A particle in a convex pentagon

The vertices are A(0, 0), B(4, 0), C(8, 2), D(1, 2) and E(0, 1). Bound the lowest eigenvalue λ of the continuum −∇² with hard walls.

Bounds are rounded outwards (lower ones down, upper ones up), and mean energies are rounded up. Gaps and errors come from the printed bounds.

Each side has a linear function d that vanishes on it, and a point's distance from it is d/|∇d|.

side | function | length | value at (2, 1) | length/distance
AB | d₁ = y | 4 | 1 | 4
BC | d₂ = 2y + 4 − x | 2√5 | 4 | 5/2
CD | d₃ = 2 − y | 7 | 1 | 7
DE | d₄ = x + 1 − y | √2 | 2 | 1
EA | d₅ = x | 1 | 2 | 1/2

The area is S = 11.5, the perimeter P = 17.886, and the last column adds up to Q = 15.000. As d₁ + d₃ = 2, the inradius is R ≤ 2/(1 + 1) ≤ 1.000. With j = 2.4048255… the first zero of J₀, the classical inequalities for convex regions give:

name | inequality | bound
Hersch | λ ≥ (π/2R)² | 2.467
Makai | λ ≥ (πP/4S)² | 1.492
Faber–Krahn | λ ≥ πj²/S | 1.579
Pólya–Szegő | λ ≤ j²Q/2S | 3.772
Pólya | λ ≤ (πP/2S)² | 5.969

Next, |∇ψ|² = (1/10)(∂xψ + 3∂yψ)² + (1/10)(3∂xψ − ∂yψ)². The longest chords in these directions are (2/3)×(1, 3) (between D and (1/3, 0)) and (7/5)×(3, −1) (between D and (26/5, 3/5)). On a chord t×v, the squared derivative along v costs at least π²/t², so λ ≥ π²(9/40 + 5/98) ≥ 2.724.

Barta's bound is the infimum of −∇²φ/φ for a positive φ. With φ = d₁ d₃ d₅^0.5 that ratio is

0.25/d₅² + 2/(d₁d₃).

Exact Bernstein coefficients on 41 triangles show it to be at least 2. At (5.9992, 1), where d = (1, 0.0008, 1, 5.9992, 5.9992), it is 2.007. This bound is below Hersch's.

Crouzeix–Raviart elements prove λ₂ ≥ 4.09, so Temple's bound is mean − variance/(4.09 − mean). The trial states are d₁d₂d₃d₄d₅ times a polynomial. The mean energy and variance below belong to the polynomial that is best for Temple, and Rayleigh's upper bound has its own.

degree | terms | mean | variance | Temple | Rayleigh | gap/Rayleigh | time
0 | 1 | 4.708 | 28.5 | no bound | 4.708 | – | 4 ms
1 | 3 | 3.221 | 3.62 | no bound | 3.128 | – | 5 ms
2 | 6 | 2.9973 | 2.12 | 1.057 | 2.985 | 65% | 6 ms
4 | 15 | 2.955 | 1.311 | 1.799 | 2.921 | 38% | 10 ms
6 | 28 | 2.992 | 0.892 | 2.179 | 2.910 | 25% | 20 ms
8 | 45 | 3.019 | 0.6916 | 2.373 | 2.9067 | 18% | 30 ms

Lehmann–Goerisch with 671 quintic finite-element functions gives 2.904304 ≤ λ ≤ 2.904309. Measured from the latter, Temple's error at degree 8 is about 220 times Rayleigh's. At B, with 153.4°, ψ grows as r^1.17, but these polynomials as r².